Anisotropic intensity-dependent Rabi model: fourth level of a sector

A doublet (σz = ±1, σ₊ = σ₋† = |↑⟩⟨↓|) couples to an untruncated oscillator a. In units of a's quantum,
H = a†a + 2.5σz + 0.25(a√(a†a)σ₊ + √(a†a)a†σ₋) + 0.4(√(a†a)a†σ₊ + a√(a†a)σ₋).
Enclose the fourth-lowest eigenvalue E among the states that H connects to |0,↓⟩ (no quanta).

Bounds are rounded outwards (lower ones down, upper ones up). Gaps come from the printed numbers.

a√(a†a)σ₊ annihilates |0,↓⟩, and √(a†a)a†σ₊ and √(a†a)a†σ₋ alternately generate |0,↓⟩, |1,↑⟩, |2,↓⟩, |3,↑⟩, |4,↓⟩, …. In this chain d(n) = ⟨n|H|n⟩ and β(n) = ⟨n−1|H|n⟩², counting sites from 0.
|2j,↓⟩: d(2j) = 2j − 2.5, β(2j) = 0.0625(2j)².
|2j+1,↑⟩: d(2j+1) = (2j+1) + 2.5 = 2j + 3.5, β(2j+1) = 0.16(2j+1)².
Thus d = −2.5, 3.5, −0.5, 5.5, 1.5, 7.5, 3.5, 9.5, … and β = 0, 0.16, 0.25, 1.44, 1, 4, 2.25, 7.84, ….

For any weight q > 0, a link can lower the energy by at most qψ(n)² + (β/q)ψ(n−1)², by a completed square. So H ≥ diag R, with R(n) = d(n) − q(n) − β(n+1)/q(n+1) and q(0) = 0. For the tail, q(2j) = 0.25(2j) and q(2j+1) = 0.64(2j+1) give
R(2j) = 2j − 2.5 − 0.25(2j) − 0.25(2j+1) = j − 2.75,
R(2j+1) = 2j + 3.5 − 0.64(2j+1) − 0.25(2j+2) = 0.22j + 2.36.
Beyond site 14, R(n) ≥ R(15) = 3.9 ≥ x = 1.899, so there the pivots of H − x, eliminated inwards by p(n) = d(n) − x − β(n+1)/p(n+1), are at least q(n). From q(15) = 9.6, rounding down:
p(14): 9.601 − 36/9.6 → 5.851
p(13): 13.601 − 12.25/5.851 → 11.507
p(12): 7.601 − 27.04/11.507 → 5.251
p(11): 11.601 − 9/5.251 → 9.887
p(10): 5.601 − 19.36/9.887 → 3.642
p(9): 9.601 − 6.25/3.642 → 7.884
p(8): 3.601 − 12.96/7.884 → 1.957
p(7): 7.601 − 4/1.957 → 5.557
p(6): 1.601 − 7.84/5.557 → 0.19
p(5): 5.601 − 2.25/0.19 → −6.242
p(4): −0.399 + 4/6.242 → 0.241
p(3): 3.601 − 1/0.241 → −0.549
p(2): −2.399 + 1.44/0.549 → 0.223
p(1): 1.601 − 0.25/0.223 → 0.479
p(0): −4.399 − 0.16/0.479 → −4.734
With three negative pivots, Sylvester's law of inertia allows at most three levels below x, so E ≥ 1.899.

Cutting the chain after site 14 can only raise each level (Ritz). At x = 1.901, rounding up:
p(14): 9.599 → 9.599
p(13): 13.599 − 12.25/9.599 → 12.323
p(12): 7.599 − 27.04/12.323 → 5.405
p(11): 11.599 − 9/5.405 → 9.934
p(10): 5.599 − 19.36/9.934 → 3.651
p(9): 9.599 − 6.25/3.651 → 7.888
p(8): 3.599 − 12.96/7.888 → 1.956
p(7): 7.599 − 4/1.956 → 5.555
p(6): 1.599 − 7.84/5.555 → 0.188
p(5): 5.599 − 2.25/0.188 → −6.369
p(4): −0.401 + 4/6.369 → 0.228
p(3): 3.599 − 1/0.228 → −0.786
p(2): −2.401 + 1.44/0.786 → −0.568
p(1): 1.599 + 0.25/0.568 → 2.04
p(0): −4.401 − 0.16/2.04 → −4.479
Four are negative, so E < 1.901.

Likewise, with more digits and enough sites to converge, for levels 1 to 5:
level | uncoupled | lower | upper
1 | −2.5 | −2.5272 | −2.5271
2 | −0.5 | −0.8074 | −0.8073
3 | 1.5 | 0.6283 | 0.6284
4 | 3.5 | 1.8993 | 1.8994
5 | 3.5 | 3.0855 | 3.0856
Levels 4 and 5 stay at least 1.18 apart.

Levels 3 to 5 have the mean spacing D ≈ 1.23. Each row is a separate certificate, whose pivots keep more digits than the worked ones.
last site kept | lower (pivots) | upper (chain cut there) | gap/D | time
3 | −0.75 (tail) | 5.74 | 5.3 | 4 ms
5 | 0.25 (tail) | 3.58 | 2.7 | 3 ms
8 | 1.77 | 2.05 | 0.23 | 4 ms
11 | 1.8945 | 1.9032 | 0.0071 | 4 ms
15 | 1.899365 | 1.899402 | 3.0e-5 | 5 ms
19 | 1.899388801 | 1.899388870 | 5.6e-8 | 5 ms
(tail): set by the least R further out.

The uncertified eigenvector's largest weights are 56% on |6,↓⟩, 15% on |8,↓⟩ and 14% on |7,↑⟩, with ⟨a†a⟩ ≈ 6.41 and ⟨σz⟩ ≈ −0.621.